# Decoupling the two spins with squares of Cholesky vectors: two C–H σ bonds of 2-azabutadiene

2-azabutadiene (C₃H₅N, SMILES C=CN=C, with its heavy atoms numbered from the left). Bond lengths in Å: C1–H5 1.07; C1–H6 1.08. We keep 4 electrons in 4 localized RHF/cc-pVDZ orbitals, and freeze the other 26. Filled in the mean field: 1 = σ(C1–H5), 2 = σ(C1–H6). Empty: 3 = σ*(C1–H6), 4 = σ*(C1–H5). The exchange integrals (pq|pq) listed below are rounded up, to keep the repulsion positive.

H = Σ h_pq E_pq + ½ Σ (pq|rs) (E_pq E_rs − δ_qr E_ps), where E_pq = a†_p↑ a_q↑ + a†_p↓ a_q↓. It is defined by these rounded integrals, in units of 10 millihartree, with h_pq = h_qp and (pq|rs) = (qp|rs) = (rs|pq). Any others are zero.
h11 = −217, h22 = −217, h33 = −128, h44 = −128, h12 = −14, h13 = −5, h14 = −19, h23 = −19, h24 = −5, h34 = −5
(11|11) = 70, (11|22) = 40, (11|33) = 41, (11|44) = 64, (22|22) = 70, (22|33) = 64, (22|44) = 41, (33|33) = 64, (33|44) = 43, (44|44) = 65
(12|12) = 2, (13|13) = 3, (14|14) = 16, (23|23) = 16, (24|24) = 3, (34|34) = 3
(11|12) = 2, (11|14) = 1, (11|23) = 10, (11|24) = 3, (22|12) = 2, (22|13) = 3, (22|14) = 10, (22|23) = 1, (33|12) = 1, (33|13) = 2, (33|14) = 10, (44|12) = 1, (44|23) = 10, (44|24) = 2
(12|13) = 1, (12|14) = 1, (12|23) = 1, (12|24) = 1, (12|34) = 1, (13|23) = −1, (13|24) = 1, (13|34) = 2, (14|23) = 4, (14|24) = −1, (14|34) = −1, (23|34) = −1, (24|34) = 2

Proved bounds are rounded outwards, and the gaps between them come from the printed numbers. Means, estimates and other approximate numbers below are rounded one at a time, so a list of them can miss its exact total in the last digit, and one that shows as zero may just be small. The bounds and gains that are used to compare choices come from unrounded coefficients, so a proof with rounded ones can differ from them. Choices that are combined are tuned again together, so their gains do not simply add.

The aim is to bound the lowest energy E of 4 electrons from below. Every level has a state with two electrons of each spin. One spin then has 6 states, against 36 for both together. So the plan is to pay for the repulsion between opposite spins with squares, and to solve what is left for each spin exactly.

## A trial state

H is small enough to diagonalize numerically, so we use the ground state and its energy to choose a short trial state, allowing up to seven configurations and 26 determinants in all. For an upper bound, mix these configurations, where |↑↓20⟩ means a†_1↑ a†_2↓ a†_3↑ a†_3↓ acting on the vacuum, and so on:
φ1 = |2200⟩
φ2 = |2020⟩
φ3 = |0202⟩
φ4 = |↑↑↓↓⟩ − 2|↑↓↑↓⟩ + |↑↓↓↑⟩ + |↓↑↑↓⟩ − 2|↓↑↓↑⟩ + |↓↓↑↑⟩
φ5 = |↑↓20⟩ − |↓↑20⟩
φ6 = |0220⟩
φ7 = |↑↓02⟩ − |↓↑02⟩
The determinant |2200⟩ has the energy −2·217 − 2·217 + 70 + 70 + 4·40 − 2·2 = −572. By the Slater–Condon rules, the lower triangle of ⟨φi|H + 572|φj⟩ is
φ1: 0
φ2: 16, 174
φ3: 16, 0, 175
φ4: 24, 18, 18, 2250
φ5: 2, −18, 0, 30, 358
φ6: 3, 2, 3, −6, −18, 240
φ7: 2, 0, −18, 30, 6, 0, 360
Take ψ = 100 φ1 − 9 φ2 − 9 φ3 − φ4 − φ5 − φ6 − φ7. Then ⟨ψ|H + 572|ψ⟩ = −32149 and ⟨ψ|ψ⟩ = 10179, so E ≤ −572 − 32149/10179 ≤ −575.15.

## The repulsion between the spins

For one spin, let δn1 be the occupation of orbital 1 less its value in φ1, let T12 = a†_1 a_2 + a†_2 a_1, and so on, and let X_pq be δn_p for p = q and T_pq for p < q. Then
H = −220 + H↑ + H↓ + C, with C = Σ (pq|rs) X_pq↑ X_rs↓.
Here H↑ has all the terms that act only on up electrons, along with the mean field of the down electrons in φ1, and likewise H↓. Eliminate δn4, since the δn add up to zero, and factorize C by Cholesky's method, each time taking the largest remaining diagonal element among the T that excite φ1. With the vectors rounded, and their weights lowered to keep the rest positive,
C = 15.9 L1↑ L1↓ + 14.9 L2↑ L2↓ + 2.9 L3↑ L3↓ + 2.5 L4↑ L4↓ + C′
L1 = T14 + 0.06 δn1 + 0.63 δn2 + 0.63 δn3 + 0.06 T12 + 0.25 T23 − 0.06 T24 − 0.06 T34
L2 = T23 − 0.02 δn1 − 0.77 δn2 − 0.83 δn3 + 0.05 T12 − 0.07 T13 + 0.02 T24 − 0.05 T34
L3 = T24 + 0.36 δn1 − 0.4 δn2 − 0.39 δn3 + 0.35 T12 + 0.35 T13 − 0.02 T14 − 0.02 T23 + 0.67 T34
L4 = T13 − 0.15 δn1 + 1.01 δn2 + 0.59 δn3 + 0.27 T12 + 0.01 T14 + 0.02 T23 + 0.49 T34
Exact elimination shows that the matrix of C′ is positive too, so C′ is a sum of more such terms.

## The plain squares

The square (L↑ + L↓)² shows that L↑ L↓ ≥ −½ L↑² − ½ L↓². Using this for every term cancels the repulsion within each spin too, and leaves each spin the one-electron operator
F = −195 − 42.5 δn1 − 42.5 δn2 + 39 δn3 + 38.5 δn4 − 7 T12 + T14 + T23 − 5 T34
Its lowest eigenvalue, rounded down and checked in exact arithmetic, gives Onsager's bound, E ≥ −220 − 2·195.03 = −610.06, which is about 34.91 below the upper bound. In φ1, each T_ia from a filled to an empty orbital has ⟨T_ia²⟩ = 1, so these squares have the mean Σ (ia|ia) = 3 + 16 + 16 + 3 = 38.

## Squares that nearly vanish

Let A be the anti-Hermitian partner of L, with a†_i a_a − a†_a a_i in place of each such T_ia, and no other terms. Then L + A annihilates φ1. For any w > 0 and any y,
w |L↑ + y A↑ + L↓/4w|² = ½ L↑ L↓ + w |L↑ + y A↑|² + L↓²/16w,
where |B|² = B†B, and the same square with the spins exchanged pays for the other half. The plain square has w = ¼ and y = 0. With y near 1, a larger w lowers φ1 less, but lowers the state that L excites more. Suppose that L has the weight K, and that the state excited by its first T lies Δ above φ1 in F. If nothing else mattered, the best values would be w = √(Δ² + K²)/4K and y = Δ/√(Δ² + K²), and would raise the bound by K + Δ − √(Δ² + K²).

That estimate takes each vector alone, and ignores all other states and terms. The last column is what each really adds to those above it, with every w and y tuned (computed, not proved).

| vector | K | Δ | estimated w | estimated gain | computed gain |
| --- | --- | --- | --- | --- | --- |
| L1 | 15.9 | 81 | 1.3 | 14.35 | 14.70 |
| L2 | 14.9 | 81.5 | 1.4 | 13.55 | 12.62 |
| L3 | 2.9 | 81 | 7.0 | 2.85 | 2.79 |
| L4 | 2.5 | 81.5 | 8.2 | 2.46 | 2.21 |

Treat L1, L2, L3 and L4, and keep the plain squares for the rest. Each spin is then left with the matrix F − Σ K (w |L + y A|² + L²/16w − ½ L²). Rounding can spoil the best w and y, so for a proof we tune them three times, with different safety margins, and keep the best rounded set.
Tuning gives (w, y) = (0.94, 0.92) for L1, (w, y) = (0.94, 0.97) for L2, (w, y) = (1.79, 1.02) for L3 and (w, y) = (1.76, 0.99) for L4. With one spin's occupations written in a row, the diagonal elements of its matrix are then about
1100: −178.6, 1010: −161.5, 0110: −145.9, 1001: −147.6, 0101: −159.2, 0011: −171.3
Its lowest eigenvector has a weight of about 0.98 on the mean field, and its lowest eigenvalue is at least −178.89. So E ≥ −220 − 2·178.89 = −577.78.

The lower bound is at most 2.63 below the upper bound. Evaluating each nonnegative part in ψ shows where that slack lies.

| part | slack |
| --- | --- |
| the squares for L1 | 0.32 |
| the squares for L2 | 0.31 |
| the squares for L3 | 0.28 |
| the squares for L4 | 0.19 |
| the plain squares for the rest of C | 0.52 |
| each spin's matrix, above its lowest eigenvalue | 1.01 |

## Recentring

Each spin can now move away from the mean field without paying for the repulsion between the two spins' displacements. To make it pay, measure each X from a new centre x. Then
C = Σ (pq|rs) [(X↑ − x)_pq (X↓ − x)_rs + x_pq (X↑ + X↓ − x)_rs].
Treat the first term as before, with the same A, and give each spin its own linear term and half of the constant. The best centres are the means of the X in the lowest state, or mixture of states, that results.

In the present eigenvector, the largest means are about −0.10 for T14, −0.13 for T23 and −0.02 for T24. A numerical search leads to the centres −0.01 for δn1, −0.01 for δn2, 0.01 for δn3, 0.01 for δn4, −0.01 for T14, −0.02 for T23 and −0.01 for T24.
Tuning gives (w, y) = (1.08, 0.9) for L1, (w, y) = (1.05, 0.97) for L2, (w, y) = (1.31, 1.09) for L3 and (w, y) = (1.13, 0.97) for L4. With one spin's occupations written in a row, the diagonal elements of its matrix are then about
1100: −178.6, 1010: −166.5, 0110: −137.3, 1001: −142.0, 0101: −164.3, 0011: −172.6
Its lowest eigenvector has a weight of about 0.96 on the mean field, and its lowest eigenvalue is at least −178.62. So E ≥ −220 − 2·178.62 = −577.24.

The lower bound is at most 2.09 below the upper bound. Evaluating each nonnegative part in ψ shows where that slack lies.

| part | slack |
| --- | --- |
| the squares for L1 | 0.34 |
| the squares for L2 | 0.23 |
| the squares for L3 | 0.38 |
| the squares for L4 | 0.27 |
| the plain squares for the rest of C | 0.52 |
| each spin's matrix, above its lowest eigenvalue | 0.34 |
| rounding of the total and of the rows above | 0.01 |

## Result

So −577.24 ≤ E ≤ −575.15 is proved for this Hamiltonian. The window is 2.09 wide (about 21 millihartree), against the 3.15 by which the upper bound lies below the mean-field determinant. Diagonalizing in floating point gives E ≈ −575.26, which isn't part of the proof.

# The same method for two C–H σ bonds of 2-azabutadiene with its C1–H6 bond stretched to 1.50 Å

2-azabutadiene (C₃H₅N, SMILES C=CN=C, with its heavy atoms numbered from the left), with its C1–H6 bond stretched from 1.08 to 1.50 Å. Bond lengths in Å: C1–H5 1.08. We keep 4 electrons in 4 localized RHF/cc-pVDZ orbitals, and freeze the other 26. Filled in the mean field: 1 = σ(C1–H5), 2 = σ(C1–H6). Empty: 3 = σ*(C1–H6), 4 = σ*(C1–H5). The exchange integrals (pq|pq) listed below are rounded up, to keep the repulsion positive.

H = Σ h_pq E_pq + ½ Σ (pq|rs) (E_pq E_rs − δ_qr E_ps), where E_pq = a†_p↑ a_q↑ + a†_p↓ a_q↓. It is defined by these rounded integrals, in units of 5 millihartree, with h_pq = h_qp and (pq|rs) = (qp|rs) = (rs|pq). Any others are zero.
h11 = −425, h22 = −359, h33 = −275, h44 = −240, h12 = −22, h13 = −8, h14 = −31, h23 = −41, h24 = −8, h34 = −12
(11|11) = 141, (11|22) = 73, (11|33) = 78, (11|44) = 129, (22|22) = 113, (22|33) = 110, (22|44) = 73, (33|33) = 116, (33|44) = 79, (44|44) = 129
(12|12) = 4, (13|13) = 5, (14|14) = 31, (23|23) = 32, (24|24) = 4, (34|34) = 5
(11|13) = −2, (11|14) = 3, (11|23) = 22, (11|24) = 6, (22|12) = 5, (22|13) = 6, (22|14) = 15, (22|24) = −2, (33|12) = 4, (33|13) = 5, (33|14) = 18, (33|23) = 1, (33|24) = −2, (33|34) = −1, (44|13) = −2, (44|14) = −1, (44|23) = 23, (44|24) = 5, (44|34) = −1
(12|13) = 3, (12|14) = 4, (12|23) = 2, (12|24) = 2, (12|34) = 2, (13|14) = 2, (13|24) = 2, (13|34) = 3, (14|23) = 8, (14|24) = −2, (14|34) = −2, (23|24) = 1, (23|34) = −2, (24|34) = 3

The aim is to bound the lowest energy E of 4 electrons from below. Every level has a state with two electrons of each spin. One spin then has 6 states, against 36 for both together.

## A trial state

H is small enough to diagonalize numerically, so we use the ground state and its energy to choose a short trial state, allowing up to seven configurations and 26 determinants in all. For an upper bound, mix these configurations, where |20↑↓⟩ means a†_1↑ a†_1↓ a†_3↑ a†_4↓ acting on the vacuum, and so on:
φ1 = |2200⟩
φ2 = |2020⟩
φ3 = |0202⟩
φ4 = |↑↑↓↓⟩ − 2|↑↓↑↓⟩ + |↑↓↓↑⟩ + |↓↑↑↓⟩ − 2|↓↑↓↑⟩ + |↓↓↑↑⟩
φ5 = |0022⟩
φ6 = |20↑↓⟩ − |20↓↑⟩
φ7 = |↑↓02⟩ − |↓↑02⟩
The determinant |2200⟩ has the energy −2·425 − 2·359 + 141 + 113 + 4·73 − 2·4 = −1030. By the Slater–Condon rules, the lower triangle of ⟨φi|H + 1030|φj⟩ is
φ1: 0
φ2: 32, 189
φ3: 31, 0, 358
φ4: 48, 36, 36, 3600
φ5: 0, 31, 32, 48, 551
φ6: 2, −30, 0, 96, −4, 536
φ7: 4, 0, −30, 90, 0, −8, 682
Take ψ = 100 φ1 − 16 φ2 − 9 φ3 − φ4 + φ5 − φ6 − φ7. Then ⟨ψ|H + 1030|ψ⟩ = −87249 and ⟨ψ|ψ⟩ = 10354, so E ≤ −1030 − 87249/10354 ≤ −1038.42.

## The repulsion between the spins

For one spin, let δn1 be the occupation of orbital 1 less its value in φ1, let T12 = a†_1 a_2 + a†_2 a_1, and so on, and let X_pq be δn_p for p = q and T_pq for p < q. Then
H = −400 + H↑ + H↓ + C, with C = Σ (pq|rs) X_pq↑ X_rs↓.
Eliminate δn4, since the δn add up to zero, and factorize C by Cholesky's method, each time taking the largest remaining diagonal element among the T that excite φ1. With the vectors rounded, and their weights lowered to keep the rest positive,
C = 31.8 L1↑ L1↓ + 28.8 L2↑ L2↓ + 4.8 L3↑ L3↓ + 2.8 L4↑ L4↓ + C′
L1 = T23 − 0.03 δn1 − 0.72 δn2 − 0.69 δn3 + 0.06 T12 + 0.25 T14 + 0.03 T24 − 0.06 T34
L2 = T14 + 0.15 δn1 + 0.75 δn2 + 0.84 δn3 + 0.12 T12 + 0.07 T13 − 0.08 T24 − 0.05 T34
L3 = T13 − 0.06 δn1 + 1.34 δn2 + 1.09 δn3 + 0.57 T12 + 0.44 T24 + 0.64 T34
L4 = T24 + 0.53 δn1 − 2.59 δn2 − 2.35 δn3 + 0.36 T12 + 0.02 T13 + 0.02 T14 + 0.02 T23 + 0.56 T34
Exact elimination shows that the matrix of C′ is positive too, so C′ is a sum of more such terms.

## The plain squares

The square (L↑ + L↓)² shows that L↑ L↓ ≥ −½ L↑² − ½ L↓². Using this for every term cancels the repulsion within each spin too, and leaves each spin the one-electron operator
F = −351 − 87.5 δn1 − 63.5 δn2 + 22 δn3 + 79.5 δn4 − 13.5 T12 − 1.5 T13 + 1.5 T14 − 0.5 T23 − 2.5 T24 − 12.5 T34
Its lowest eigenvalue, rounded down and checked in exact arithmetic, gives Onsager's bound, E ≥ −400 − 2·351.09 = −1102.18, which is about 63.76 below the upper bound. In φ1, each T_ia from a filled to an empty orbital has ⟨T_ia²⟩ = 1, so these squares have the mean Σ (ia|ia) = 5 + 31 + 32 + 4 = 72.

## Squares that nearly vanish

The last column is what each really adds to those above it, with every w and y tuned (computed, not proved).

| vector | K | Δ | estimated w | estimated gain | computed gain |
| --- | --- | --- | --- | --- | --- |
| L1 | 31.8 | 85.5 | 0.7 | 26.08 | 26.91 |
| L2 | 28.8 | 167 | 1.5 | 26.33 | 24.75 |
| L3 | 4.8 | 109.5 | 5.7 | 4.69 | 4.14 |
| L4 | 2.8 | 143 | 12.8 | 2.77 | 3.32 |

Treat L1, L2, L3 and L4, and keep the plain squares for the rest.
Tuning gives (w, y) = (0.63, 0.86) for L1, (w, y) = (1.14, 0.98) for L2, (w, y) = (0.79, 1.01) for L3 and (w, y) = (0.79, 1.13) for L4. With one spin's occupations written in a row, the diagonal elements of its matrix are then about
1100: −321.4, 1010: −311.0, 0110: −279.5, 1001: −245.4, 0101: −294.0, 0011: −300.8
Its lowest eigenvector has a weight of about 0.99 on the mean field, and its lowest eigenvalue is at least −321.57. So E ≥ −400 − 2·321.57 = −1043.14.

The lower bound is at most 4.72 below the upper bound.

| part | slack |
| --- | --- |
| the squares for L1 | 0.56 |
| the squares for L2 | 0.37 |
| the squares for L3 | 0.94 |
| the squares for L4 | 0.62 |
| the plain squares for the rest of C | 1.14 |
| each spin's matrix, above its lowest eigenvalue | 1.08 |
| rounding of the total and of the rows above | 0.01 |

We also tried measuring each X in the squares from a new centre, found by a numerical search. A proof with the new centres raises the bound by only about 0.04, so keep the simpler one.

## Result

So −1043.14 ≤ E ≤ −1038.42 is proved for this Hamiltonian. The window is 4.72 wide (about 24 millihartree), against the 8.42 by which the upper bound lies below the mean-field determinant. Diagonalizing in floating point gives E ≈ −1038.66, which isn't part of the proof.

# The same method for two C–H σ bonds of 2-azabutadiene with its C1–H6 bond stretched to 2.15 Å

2-azabutadiene (C₃H₅N, SMILES C=CN=C, with its heavy atoms numbered from the left), with its C1–H6 bond stretched from 1.08 to 2.15 Å. Bond lengths in Å: C1–H5 1.07. We keep 4 electrons in 4 localized RHF/cc-pVDZ orbitals, and freeze the other 26. Filled in the mean field: 1 = σ(C1–H5), 2 = σ(C1–H6). Empty: 3 = σ*(C1–H6), 4 = σ*(C1–H5). The exchange integrals (pq|pq) listed below are rounded up, to keep the repulsion positive.

H = Σ h_pq E_pq + ½ Σ (pq|rs) (E_pq E_rs − δ_qr E_ps), where E_pq = a†_p↑ a_q↑ + a†_p↓ a_q↓. It is defined by these rounded integrals, in units of 5 millihartree, with h_pq = h_qp and (pq|rs) = (qp|rs) = (rs|pq). Any others are zero.
h11 = −412, h22 = −289, h33 = −268, h44 = −224, h12 = −8, h13 = −5, h14 = −26, h23 = −44, h24 = −8, h34 = −15
(11|11) = 141, (11|22) = 64, (11|33) = 76, (11|44) = 129, (22|22) = 88, (22|33) = 90, (22|44) = 62, (33|33) = 101, (33|44) = 74, (44|44) = 129
(12|12) = 4, (13|13) = 6, (14|14) = 30, (23|23) = 33, (24|24) = 4, (34|34) = 5
(11|12) = −4, (11|13) = −3, (11|14) = 5, (11|23) = 26, (11|24) = 7, (11|34) = −2, (22|12) = 5, (22|13) = 5, (22|14) = 11, (22|23) = −3, (22|24) = −2, (22|34) = 1, (33|12) = 5, (33|13) = 4, (33|14) = 17, (33|23) = 4, (33|24) = −2, (44|12) = −5, (44|13) = −3, (44|14) = −1, (44|23) = 25, (44|24) = 7, (44|34) = −3
(12|13) = 4, (12|14) = 5, (12|23) = 1, (12|34) = 2, (13|14) = 2, (13|23) = 1, (13|24) = 2, (13|34) = 3, (14|23) = 8, (14|24) = −4, (14|34) = −2, (23|24) = 2, (23|34) = −3, (24|34) = 3

The aim is to bound the lowest energy E of 4 electrons from below. Every level has a state with two electrons of each spin. One spin then has 6 states, against 36 for both together.

## A trial state

H is small enough to diagonalize numerically, so we use the ground state and its energy to choose a short trial state, allowing up to seven configurations and 26 determinants in all. For an upper bound, mix these configurations, where |20↑↓⟩ means a†_1↑ a†_1↓ a†_3↑ a†_4↓ acting on the vacuum, and so on:
φ1 = |2200⟩
φ2 = |2020⟩
φ3 = |0202⟩
φ4 = |20↑↓⟩ − |20↓↑⟩
φ5 = |↑↑↓↓⟩ − 2|↑↓↑↓⟩ + |↑↓↓↑⟩ + |↓↑↑↓⟩ − 2|↓↑↓↑⟩ + |↓↓↑↑⟩
φ6 = |0022⟩
φ7 = |↑↓02⟩ − |↓↑02⟩
The determinant |2200⟩ has the energy −2·412 − 2·289 + 141 + 88 + 4·64 − 2·4 = −925. By the Slater–Condon rules, the lower triangle of ⟨φi|H + 925|φj⟩ is
φ1: 0
φ2: 33, 99
φ3: 30, 0, 356
φ4: 4, −42, 0, 406
φ5: 48, 36, 36, 48, 3036
φ6: 0, 30, 33, −4, 48, 457
φ7: 8, 0, −18, −8, 126, 2, 642
Take ψ = 100 φ1 − 31 φ2 − 8 φ3 − 4 φ4 − φ5 + 3 φ6 − φ7. Then ⟨ψ|H + 925|ψ⟩ = −149482 and ⟨ψ|ψ⟩ = 11080, so E ≤ −925 − 149482/11080 ≤ −938.49.

## The repulsion between the spins

For one spin, let δn1 be the occupation of orbital 1 less its value in φ1, let T12 = a†_1 a_2 + a†_2 a_1, and so on, and let X_pq be δn_p for p = q and T_pq for p < q. Then
H = −357 + H↑ + H↓ + C, with C = Σ (pq|rs) X_pq↑ X_rs↓.
Eliminate δn4, since the δn add up to zero, and factorize C by Cholesky's method, each time taking the largest remaining diagonal element among the T that excite φ1. With the vectors rounded, and their weights lowered to keep the rest positive,
C = 32.8 L1↑ L1↓ + 27.6 L2↑ L2↓ + 5.7 L3↑ L3↓ + 2.3 L4↑ L4↓ + C′
L1 = T23 + 0.03 δn1 − 0.85 δn2 − 0.64 δn3 + 0.03 T12 + 0.03 T13 + 0.24 T14 + 0.06 T24 − 0.09 T34
L2 = T14 + 0.21 δn1 + 0.66 δn2 + 0.82 δn3 + 0.17 T12 + 0.06 T13 − 0.16 T24 − 0.05 T34
L3 = T13 − 0.06 δn1 + 1.32 δn2 + 1.07 δn3 + 0.63 T12 + 0.02 T14 + 0.38 T24 + 0.54 T34
L4 = T24 + 0.42 δn1 − 3.09 δn2 − 2.74 δn3 − 0.29 T12 + 0.02 T13 − 0.04 T14 + 0.01 T23 + 0.76 T34
Exact elimination shows that the matrix of C′ is positive too, so C′ is a sum of more such terms.

## The plain squares

The square (L↑ + L↓)² shows that L↑ L↓ ≥ −½ L↑² − ½ L↓². Using this for every term cancels the repulsion within each spin too, and leaves each spin the one-electron operator
F = −320.5 − 92.5 δn1 − 49.5 δn2 − 8.5 δn3 + 74 δn4 − 5 T12 − T13 + 2.5 T14 − 2 T23 − 1.5 T24 − 17.5 T34
Its lowest eigenvalue, rounded down and checked in exact arithmetic, gives Onsager's bound, E ≥ −357 − 2·320.69 = −998.38, which is about 59.89 below the upper bound. In φ1, each T_ia from a filled to an empty orbital has ⟨T_ia²⟩ = 1, so these squares have the mean Σ (ia|ia) = 6 + 30 + 33 + 4 = 73.

## Squares that nearly vanish

The last column is what each really adds to those above it, with every w and y tuned (computed, not proved).

| vector | K | Δ | estimated w | estimated gain | computed gain |
| --- | --- | --- | --- | --- | --- |
| L1 | 32.8 | 41 | 0.4 | 21.29 | 20.97 |
| L2 | 27.6 | 166.5 | 1.5 | 25.33 | 23.48 |
| L3 | 5.7 | 84 | 3.7 | 5.51 | 1.41 |
| L4 | 2.3 | 123.5 | 13.4 | 2.28 | 3.71 |

Treat L1, L2, L3 and L4, and keep the plain squares for the rest.
Tuning gives (w, y) = (0.32, 0.67) for L1, (w, y) = (0.92, 0.99) for L2, (w, y) = (0.45, 0.73) for L3 and (w, y) = (0.48, 1.46) for L4. With one spin's occupations written in a row, the diagonal elements of its matrix are then about
1100: −296.1, 1010: −287.7, 0110: −250.6, 1001: −214.5, 0101: −236.5, 0011: −237.0
Its lowest eigenvector has a weight of about 1.00 on the mean field, and its lowest eigenvalue is at least −296.14. So E ≥ −357 − 2·296.14 = −949.28.

The lower bound is at most 10.79 below the upper bound.

| part | slack |
| --- | --- |
| the squares for L1 | 1.94 |
| the squares for L2 | 1.14 |
| the squares for L3 | 2.33 |
| the squares for L4 | 1.50 |
| the plain squares for the rest of C | 2.12 |
| each spin's matrix, above its lowest eigenvalue | 1.76 |

We also tried measuring each X in the squares from a new centre, found by a numerical search. A proof with the new centres raises the bound by only about 1.44, so keep the simpler one.

## Result

So −949.28 ≤ E ≤ −938.49 is proved for this Hamiltonian. The window is 10.79 wide (about 54 millihartree), against the 13.49 by which the upper bound lies below the mean-field determinant. Diagonalizing in floating point gives E ≈ −938.94, which isn't part of the proof.

# The same method for 6 electrons in 5 orbitals of carbamic acid with its C–O4 bond stretched to 1.60 Å

Carbamic acid (CH₃NO₂, SMILES NC(=O)O, with its heavy atoms numbered from the left), with its C–O4 bond stretched from 1.35 to 1.60 Å. It lies in the xy plane. Bond lengths in Å: C–O3 1.20. We keep 6 electrons in 5 localized RHF/6-31G orbitals, and freeze the other 26. Filled in the mean field: 1 = πz(C–O3), 2 = p(O3), 3 = σ(C–O4). Empty: 4 = σ*(C–O4), 5 = πz*(C–O3). The exchange integrals (pq|pq) listed below are rounded up, to keep the repulsion positive.

H = Σ h_pq E_pq + ½ Σ (pq|rs) (E_pq E_rs − δ_qr E_ps), where E_pq = a†_p↑ a_q↑ + a†_p↓ a_q↓. It is defined by these rounded integrals, in millihartree, with h_pq = h_qp and (pq|rs) = (qp|rs) = (rs|pq). Any others are zero.
h11 = −2944, h22 = −2976, h33 = −2682, h44 = −2116, h55 = −2267, h15 = 240, h23 = −112, h24 = 125, h34 = −186
(11|11) = 619, (11|22) = 599, (11|33) = 307, (11|44) = 376, (11|55) = 486, (22|22) = 716, (22|33) = 287, (22|44) = 361, (22|55) = 444, (33|33) = 705, (33|44) = 619, (33|55) = 398, (44|44) = 617, (44|55) = 459, (55|55) = 527
(12|12) = 29, (13|13) = 6, (14|14) = 10, (15|15) = 133, (23|23) = 9, (24|24) = 48, (25|25) = 11, (34|34) = 177, (35|35) = 18, (45|45) = 28
(11|15) = −111, (11|23) = 15, (11|24) = −65, (11|34) = 73, (22|15) = −138, (22|23) = 10, (22|24) = −105, (22|34) = 58, (33|15) = 71, (33|23) = −10, (33|24) = 71, (33|34) = −69, (44|15) = 66, (44|23) = 6, (44|24) = 54, (44|34) = 4, (55|15) = 28, (55|23) = 21, (55|34) = 97
(12|13) = 2, (12|14) = −5, (12|25) = −14, (12|35) = 3, (12|45) = 9, (13|14) = 6, (13|25) = 2, (13|35) = 9, (13|45) = 11, (14|25) = 7, (14|35) = 10, (14|45) = 12, (15|23) = 9, (15|24) = 62, (15|34) = 26, (23|24) = 2, (23|34) = 35, (24|34) = −7, (25|35) = 3, (25|45) = 1, (35|45) = 19

The aim is to bound the lowest energy E of 6 electrons from below. Every level has a state with three electrons of each spin. One spin then has 10 states, against 100 for both together.

## A trial state

H is small enough to diagonalize numerically, so we use the ground state and its energy to choose a short trial state, allowing up to seven configurations and 26 determinants in all. For an upper bound, mix these configurations, where |↑220↓⟩ means a†_1↑ a†_2↑ a†_2↓ a†_3↑ a†_3↓ a†_5↓ acting on the vacuum, and so on:
φ1 = |22200⟩
φ2 = |22020⟩
φ3 = |02202⟩
φ4 = |↑↑2↓↓⟩ − |↑↓2↑↓⟩ − |↓↑2↓↑⟩ + |↓↓2↑↑⟩
φ5 = |↑220↓⟩ − |↓220↑⟩
φ6 = |0↑2↓2⟩ − |0↓2↑2⟩
φ7 = |↑2↓↑↓⟩ − |↑2↓↓↑⟩ − |↓2↑↑↓⟩ + |↓2↑↓↑⟩
The determinant |22200⟩ has the energy −2·2944 − 2·2976 − 2·2682 + 619 + 716 + 705 + 4·599 + 4·307 + 4·287 − 2·29 − 2·6 − 2·9 = −10480. By the Slater–Condon rules, the lower triangle of ⟨φi|H + 10480|φj⟩ is
φ1: 0
φ2: 177, 1530
φ3: 133, 0, 1018
φ4: 234, 0, 230, 5588
φ5: 0, 0, 278, 256, 1110
φ6: 0, 0, 252, 1320, 234, 4160
φ7: −72, −8, −8, −114, −72, 10, 4120
Take ψ = 100 φ1 − 11 φ2 − 13 φ3 − 4 φ4 + 4 φ5 + 2 φ6 + 2 φ7. Then ⟨ψ|H + 10480|ψ⟩ = −495884 and ⟨ψ|ψ⟩ = 10410, so E ≤ −10480 − 495884/10410 ≤ −10527.6.

## The repulsion between the spins

For one spin, let δn1 be the occupation of orbital 1 less its value in φ1, let T12 = a†_1 a_2 + a†_2 a_1, and so on, and let X_pq be δn_p for p = q and T_pq for p < q. Then
H = −4426 + H↑ + H↓ + C, with C = Σ (pq|rs) X_pq↑ X_rs↓.
Eliminate δn5, since the δn add up to zero, and factorize C by Cholesky's method, each time taking the largest remaining diagonal element among the T that excite φ1. With the vectors rounded, and their weights lowered to keep the rest positive,
C = 175 L1↑ L1↓ + 128 L2↑ L2↓ + 17 L3↑ L3↓ + 16 L4↑ L4↓ + 10 L5↑ L5↓ + 2 L6↑ L6↓ + C′
L1 = T34 − 0.14 δn1 − 0.22 δn2 − 0.94 δn3 − 0.53 δn4 + 0.15 T15 + 0.2 T23 − 0.04 T24
L2 = T15 − 1.05 δn1 − 1.24 δn2 + 0.52 δn3 + 0.4 δn4 + 0.03 T23 + 0.49 T24
L3 = T35 + 0.17 T12 + 0.5 T13 + 0.56 T14 + 0.17 T25 + 1.06 T45
L4 = T24 − 0.01 δn1 − 1.69 δn2 + 1.87 δn3 + 1.48 δn4 + 0.02 T15 + 0.09 T23
L5 = T25 − 1.38 T12 + 0.05 T13 + 0.51 T14 + 0.01 T35 − 0.2 T45
L6 = T14 + 0.2 T12 + 0.48 T13 + 0.14 T25 + 0.21 T35 + 1.42 T45
Exact elimination shows that the matrix of C′ is positive too, so C′ is a sum of more such terms.

## The plain squares

The square (L↑ + L↓)² shows that L↑ L↓ ≥ −½ L↑² − ½ L↓². Using this for every term cancels the repulsion within each spin too, and leaves each spin the one-electron operator
F = −3225.5 − 292.5 δn1 − 178.5 δn2 − 541.5 δn3 + 156 δn4 + 30.5 δn5 − 78 T15 − 81 T23 − 63 T24 − 43 T34
Its lowest eigenvalue, rounded down and checked in exact arithmetic, gives Onsager's bound, E ≥ −4426 − 2·3256 = −10938, which is about 410.4 below the upper bound. In φ1, each T_ia from a filled to an empty orbital has ⟨T_ia²⟩ = 1, so these squares have the mean Σ (ia|ia) = 10 + 133 + 48 + 11 + 177 + 18 = 397.

## Squares that nearly vanish

The last column is what each really adds to those above it, with every w and y tuned (computed, not proved).

| vector | K | Δ | estimated w | estimated gain | computed gain |
| --- | --- | --- | --- | --- | --- |
| L1 | 175 | 697.5 | 1.0 | 153.4 | 137.1 |
| L2 | 128 | 323 | 0.7 | 103.6 | 134.5 |
| L3 | 17 | 572 | 8.4 | 16.7 | 17.6 |
| L4 | 16 | 334.5 | 5.2 | 15.6 | 20.8 |
| L5 | 10 | 209 | 5.2 | 9.8 | 21.3 |
| L6 | 2 | 448.5 | 56.1 | 2.0 | 2.6 |

Treat L1, L2, L3, L4, L5 and L6, and keep the plain squares for the rest.
Tuning gives (w, y) = (0.76, 0.99) for L1, (w, y) = (0.4, 0.92) for L2, (w, y) = (0.84, 1.03) for L3, (w, y) = (0.51, 1.26) for L4, (w, y) = (1.07, 1.57) for L5 and (w, y) = (0.82, 1.37) for L6. With one spin's occupations written in a row, the lowest diagonal elements of its matrix are then about
11100: −3079, 11010: −2960, 10110: −2980, 10101: −3053, 01101: −3001, 10011: −3014, 01011: −2947, 00111: −2983
Its lowest eigenvector has a weight of about 0.87 on the mean field, and its lowest eigenvalue is at least −3089.1. So E ≥ −4426 − 2·3089.1 = −10604.2.

The lower bound is at most 76.6 below the upper bound.

| part | slack |
| --- | --- |
| the squares for L1 | 5.6 |
| the squares for L2 | 22.9 |
| the squares for L3 | 3.7 |
| the squares for L4 | 6.1 |
| the squares for L5 | 8.3 |
| the squares for L6 | 0.9 |
| the plain squares for the rest of C | 8.0 |
| each spin's matrix, above its lowest eigenvalue | 21.0 |
| rounding of the total and of the rows above | 0.1 |

## Recentring

Each spin can now move away from the mean field without paying for the repulsion between the two spins' displacements. To make it pay, measure each X from a new centre x.

In the present eigenvector, the largest means are about 0.54 for T15, 0.26 for T24 and 0.12 for T34. A numerical search leads to the centres −0.03 for δn1, −0.03 for δn2, −0.02 for δn3, 0.05 for δn4, 0.03 for δn5, 0.03 for T23, 0.04 for T24 and 0.01 for T34.
Tuning gives (w, y) = (0.82, 0.95) for L1, (w, y) = (0.51, 0.8) for L2, (w, y) = (1.1, 0.98) for L3, (w, y) = (0.47, 1.03) for L4, (w, y) = (1.04, 1.18) for L5 and (w, y) = (0.85, 0.99) for L6. With one spin's occupations written in a row, the lowest diagonal elements of its matrix are then about
11100: −3073, 11010: −2982, 10110: −2936, 10101: −3002, 01101: −3003, 10011: −2988, 01011: −2973, 00111: −2942
Its lowest eigenvector has a weight of about 0.99 on the mean field, and its lowest eigenvalue is at least −3074.8. So E ≥ −4426 − 2·3074.8 = −10575.6.

The lower bound is at most 48.0 below the upper bound.

| part | slack |
| --- | --- |
| the squares for L1 | 4.7 |
| the squares for L2 | 16.3 |
| the squares for L3 | 3.3 |
| the squares for L4 | 5.7 |
| the squares for L5 | 2.9 |
| the squares for L6 | 0.6 |
| the plain squares for the rest of C | 8.1 |
| each spin's matrix, above its lowest eigenvalue | 6.3 |
| rounding of the total and of the rows above | 0.1 |

## Result

So −10575.6 ≤ E ≤ −10527.6 is proved for this Hamiltonian. The window is 48.0 millihartree wide, against the 47.6 by which the upper bound lies below the mean-field determinant. Diagonalizing in floating point gives E ≈ −10530.8, which isn't part of the proof.